Bottom of the lowest band, from local energies, in a hexagonal lattice with space group P6₃mc

A particle in the infinite continuum has H = −∇² + V, where

V = −1.5 C₁ + C₂
C₁ = [sin x − sin y − sin(x − y)] cos z
C₂ = [cos x + cos y + cos(x − y)] sin 2z

The coordinates are the phases bᵢ·r of the cell's reciprocal basis, so ∇² = ∂x² + ∂x∂y + ∂y² + 0.5∂z², with energies in units of ħ²b₁²/2m. Reciprocal vectors G = (h, j, l) have integer entries, and |G|² = h² + hj + j² + 0.5l². Bound the least energy E₀, which is measured from V's mean.

Bounds are rounded outwards (lower ones down, upper ones up). Percentages come from the printed numbers.

Term by term V ≥ −(1.5×3 + 1×3) = −7.5, and subdividing the cell proves V ≥ v = −4.69. To improve on E₀ ≥ −4.69, write H = (∇ + ∇S)†·(∇ + ∇S) + ε, with S real and periodic. Here ε = V + ∇²S − |∇S|² is the local energy of exp(−S). The first term is nonnegative and annihilates exp(−S), so min ε ≤ E₀ ≤ max ε (Barta).

Build S from C₁ and C₂. Each symmetrized wave C below has −∇²C = tC, so its coefficient in ∇Cᵢ·∇Cⱼ is that in CᵢCⱼ times (tᵢ + tⱼ − t)/2.

wave | t | size at most
C₁ | 1.5 | 3
C₂ | 3 | 3
C₃ = cos x + cos y + cos(x − y) | 1 | 3
C₄ = [sin x − sin y − sin(x − y)] sin z | 1.5 | 3
C₅ = cos 2z | 2 | 1
C₆ = cos(2x − y) + cos(x − 2y) + cos(x + y) | 3 | 3
C₇ = [cos x + cos y + cos(x − y)] cos 2z | 3 | 3
C₈ = cos 2x + cos 2y + cos(2x − 2y) | 4 | 3
C₉ = [sin 2x − sin 2y − sin(2x − 2y)] sin z | 4.5 | 3
C₁₀ = [cos(2x − y) + cos(x − 2y) + cos(x + y)] cos 2z | 5 | 3
C₁₁ = [sin x − sin y − sin(x − y)] sin 3z | 5.5 | 3
C₁₂ = [cos 2x + cos 2y + cos(2x − 2y)] cos 2z | 6 | 3
C₁₃ = cos 4z | 8 | 1
C₁₄ = [sin 2x − sin 2y − sin(2x − 2y)] sin 3z | 8.5 | 3
C₁₅ = [cos x + cos y + cos(x − y)] cos 4z | 9 | 3
C₁₆ = [cos(2x − y) + cos(x − 2y) + cos(x + y)] cos 4z | 11 | 3
C₁₇ = [cos 2x + cos 2y + cos(2x − 2y)] cos 4z | 12 | 3

C₁² = 3/4 − (1/2) C₃ + (3/4) C₅ + (1/2) C₆ − (1/2) C₇ − (1/4) C₈ + (1/2) C₁₀ − (1/4) C₁₂, so |∇C₁|² = 9/8 − (1/2) C₃ + (3/8) C₅ + (1/8) C₈ − (1/2) C₁₀ + (3/8) C₁₂
C₁C₂ = −(1/2) C₄ + (1/4) C₉ − (1/2) C₁₁ + (1/4) C₁₄, so ∇C₁·∇C₂ = −(3/4) C₄ + (1/4) C₁₁ − (1/2) C₁₄
C₂² = 3/4 + (1/2) C₃ + (1/2) C₆ + (1/4) C₈ − (3/4) C₁₃ − (1/2) C₁₅ − (1/2) C₁₆ − (1/4) C₁₇, so |∇C₂|² = 9/4 + (5/4) C₃ + (3/4) C₆ + (1/4) C₈ + (3/4) C₁₃ + (3/4) C₁₅ + (5/4) C₁₆ + (3/4) C₁₇

For S = s₁C₁ + s₂C₂, ε has mean −1.125 s₁² − 2.25 s₂², and its terms include C₁ times −1.5 − 1.5 s₁ and C₂ times 1 − 3 s₂.

The coefficients −1 and 1/3 would make ∇²S cancel V. Tuned for a term-by-term estimate, S = −0.33 C₁ + 0.21 C₂ gives
ε = −0.2217375 − 1.005 C₁ + 0.37 C₂ − 0.000675 C₃ − 0.10395 C₄ − 0.0408375 C₅ − 0.033075 C₆ − 0.0246375 C₈ + 0.05445 C₁₀ + 0.03465 C₁₁ − 0.0408375 C₁₂ − 0.033075 C₁₃ − 0.0693 C₁₄ − 0.033075 C₁₅ − 0.055125 C₁₆ − 0.033075 C₁₇.
The waves add up to at most 5.648 in size, so E₀ ≥ −5.87, which is no better than v.

Tuned for the true minimum, S = −0.45 C₁ + 0.23 C₂ gives
ε = −0.3468375 − 0.825 C₁ + 0.31 C₂ + 0.035125 C₃ − 0.15525 C₄ − 0.0759375 C₅ − 0.039675 C₆ − 0.0385375 C₈ + 0.10125 C₁₀ + 0.05175 C₁₁ − 0.0759375 C₁₂ − 0.039675 C₁₃ − 0.1035 C₁₄ − 0.039675 C₁₅ − 0.066125 C₁₆ − 0.039675 C₁₇.
Subdivision proves −2.40 ≤ ε ≤ 2.4 everywhere.

Since min ε is concave in S, it can be maximized numerically, and then proved by subdivision. The listed waves join S in order of their terms' sizes in the last ε above. The shortfall is measured from the upper end of −1.5379 ≤ E₀ ≤ −1.5378, which Ritz's method and a Schur complement give in 668 fully symmetric functions (the ground state is positive, so it has that symmetry).

waves in S | rounded coefficients of C₁, C₂ | E₀ ≥ | relative shortfall | time
C₁ and C₂ | −0.45, 0.24 | −2.394 | 56% | 69 ms
+ C₄, C₁₄ | −0.58, 0.24 | −2.061 | 34% | 0.4 s
+ C₁₀, C₁₂, C₁₆ | −0.67, 0.24 | −1.836 | 19% | 4.1 s
+ C₆, C₈, C₁₁, C₁₅, C₁₇ | −0.71, 0.22 | −1.778 | 16% | 0.7 s
+ C₃, C₅, C₇, C₉, C₁₃ | −0.68, 0.22 | −1.695 | 10% | 0.7 s
+ 17 more from the previous row's ε | −0.72, 0.25 | −1.633 | 6.2% | 1.3 s

Add one wave to C₁ and C₂ and optimize again, for six of the 15 others. C₄ with a rounded coefficient of −0.10 gives E₀ ≥ −2.097 (removing 35% of the shortfall), C₁₀ with 0.057 gives −2.121 (32%), C₁₁ with 0.027 gives −2.193 (23%), C₁₂ with −0.056 gives −2.225 (20%), C₁₄ with −0.022 gives −2.225 (20%) and C₁₆ with −0.0045 gives −2.356 (4.4%).

Second-order perturbation theory gives −1.5²×(3/4)/1.5 − 1²×(3/4)/3 ≈ −1.375, which is provably too high, by about 11% of |E₀|.